Ground-state energy in the plane of matter with the screened vortex repulsion K₀(5r)

Identical classical particles lie in the plane at mean density 1, with the pair energy v(r) = K₀(5r). Bound e₀, the infimum of the energy per particle e over all periodic configurations, with any cell and any number of particles in it.

Bounds are rounded outwards (lower ones down, upper ones up). Gaps come from the printed bounds.

The potential is a mixture of Gaussians, v = ∫ exp(−τr²) dμ with dμ = exp(−6.25/τ) dτ/(2τ). Each is positive and has a positive transform, so it contributes at least the larger of 0 and [(π/τ) − 1]/2. So split v at τ = π into the narrow part s and the wide part w, with ŵ(k) = ∫₀^π (π/τ) exp(−π²k²/τ) dμ. Poisson summation gives
e = b + ½ Σ n s(r) + ½ Σ m ŵ(k),
where n is the mean number of partners at distance r, m ≥ 0 is the Bragg intensity at |k| > 0 (1 for each reciprocal vector of a lattice), and transforms use exp(−2πik·x). Both sums are nonnegative, as in Onsager's argument, so e₀ ≥ b = [ŵ(0) − w(0)]/2 ≈ (0.03437466 − 0.0248105)/2, which rounds down to 0.0047820.

Crystals, with both sums taken over all shells and their tails bounded:
crystal | first two r (n) | ½ Σ n s | first two k (m) | ½ Σ m ŵ | e, at most
triangular | 1.075 (6), 1.861 (6) | 0.001752 | 1.075 (6), 1.861 (6) | 0.000971 | 0.007505
square | 1 (4), 1.414 (4) | 0.002262 | 1 (4), 1.414 (4) | 0.001183 | 0.008227
kagome | 0.931 (4), 1.612 (4) | 0.0039463 | 0.62 (0.67), 1.075 (0.67) | 0.0024741 | 0.011203
honeycomb | 0.877 (3), 1.52 (6) | 0.0045585 | 0.76 (1.5), 1.316 (6) | 0.0023222 | 0.011663
Carried to more digits, the first has e ≤ 0.007504839269.

The sums can't both be small. For any radial Schwartz function g, Σ n g(r) − Σ m ĝ(k) = ĝ(0) − g(0), so g ≤ s and ĝ ≥ −ŵ give Cohn and Kumar's bound e₀ ≥ b + [ĝ(0) − g(0)]/2. One shell, the same in r and k, satisfies this identity for every cubic in x = πr² times e⁻ˣ if 2x² − 9x + 6 = 0 and n = m = eˣ/(2x − 1). The larger root is x = 3.686, so r = 1.0832 and n = 6.260. A cubic can thus gain at most (6.260/2)(0.0005411 + 0.0003021), which rounds up to 0.00264. With x = πr² and y = πk², the transform takes x, x², x³ times e⁻ˣ to 1 − y, 2 − 4y + y², 6 − 18y + 9y² − y³ times e⁻ʸ. So
g = (0.004574 + 0.00335x + 0.003665x² − 0.0009015x³) e⁻ˣ has
ĝ = (0.009845 − 0.001783y − 0.0044485y² + 0.0009015y³) e⁻ʸ.
Interval arithmetic proves both inequalities for this pair, which gains 0.0026355: e₀ ≥ 0.007417.

Optimized polynomials, verified in the same way. Gaps are relative to the upper bound. The shells (uncertified) are the first with a weight over 0.001 in the relaxed optimum, the cheapest n, m ≥ 0 that obey Poisson's formula to that degree. No configuration need have them.
degree | r (n) | k (m) | lower bound | gap | seconds
3 | 1.083 (6.26) | 1.083 (6.26) | 0.0074212 | 1.1% | 0.06
7 | 1.075 (6.03), 1.92 (9.31) | 1.076 (6.03), 1.92 (9.31) | 0.00749654 | 0.11% | 0.1
11 | 1.075 (6.01), 1.884 (7.32) | 1.075 (6.01), 1.884 (7.32) | 0.00750233 | 0.033% | 0.2
19 | 1.075 (6), 1.861 (6) | 1.075 (6), 1.861 (6) | 0.0075048339 | 7.2×10⁻⁵% | 0.3
31 | 1.075 (6), 1.861 (6) | 1.075 (6), 1.861 (6) | 0.007504839256 | 1.7×10⁻⁷% | 0.6
So 0.007504839256 ≤ e₀ ≤ 0.007504839269.

With the g of degree 31, Σ n (s − g) is at most twice the gap of 1.3×10⁻¹¹ in any configuration at least as good as the best crystal here. For r ≤ 0.85, s − g ≥ 0.0015, so a particle averages at most 1.8×10⁻⁸ partners there, where an ideal gas has 2.3. For r ≤ 0.95, s − g ≥ 0.0003, so a particle averages at most 8.7×10⁻⁸ partners there, where an ideal gas has 2.8. For 1.25 ≤ r ≤ 1.55, s − g ≥ 4.8×10⁻⁵, so a particle averages at most 5.5×10⁻⁷ partners there, where an ideal gas has 2.6.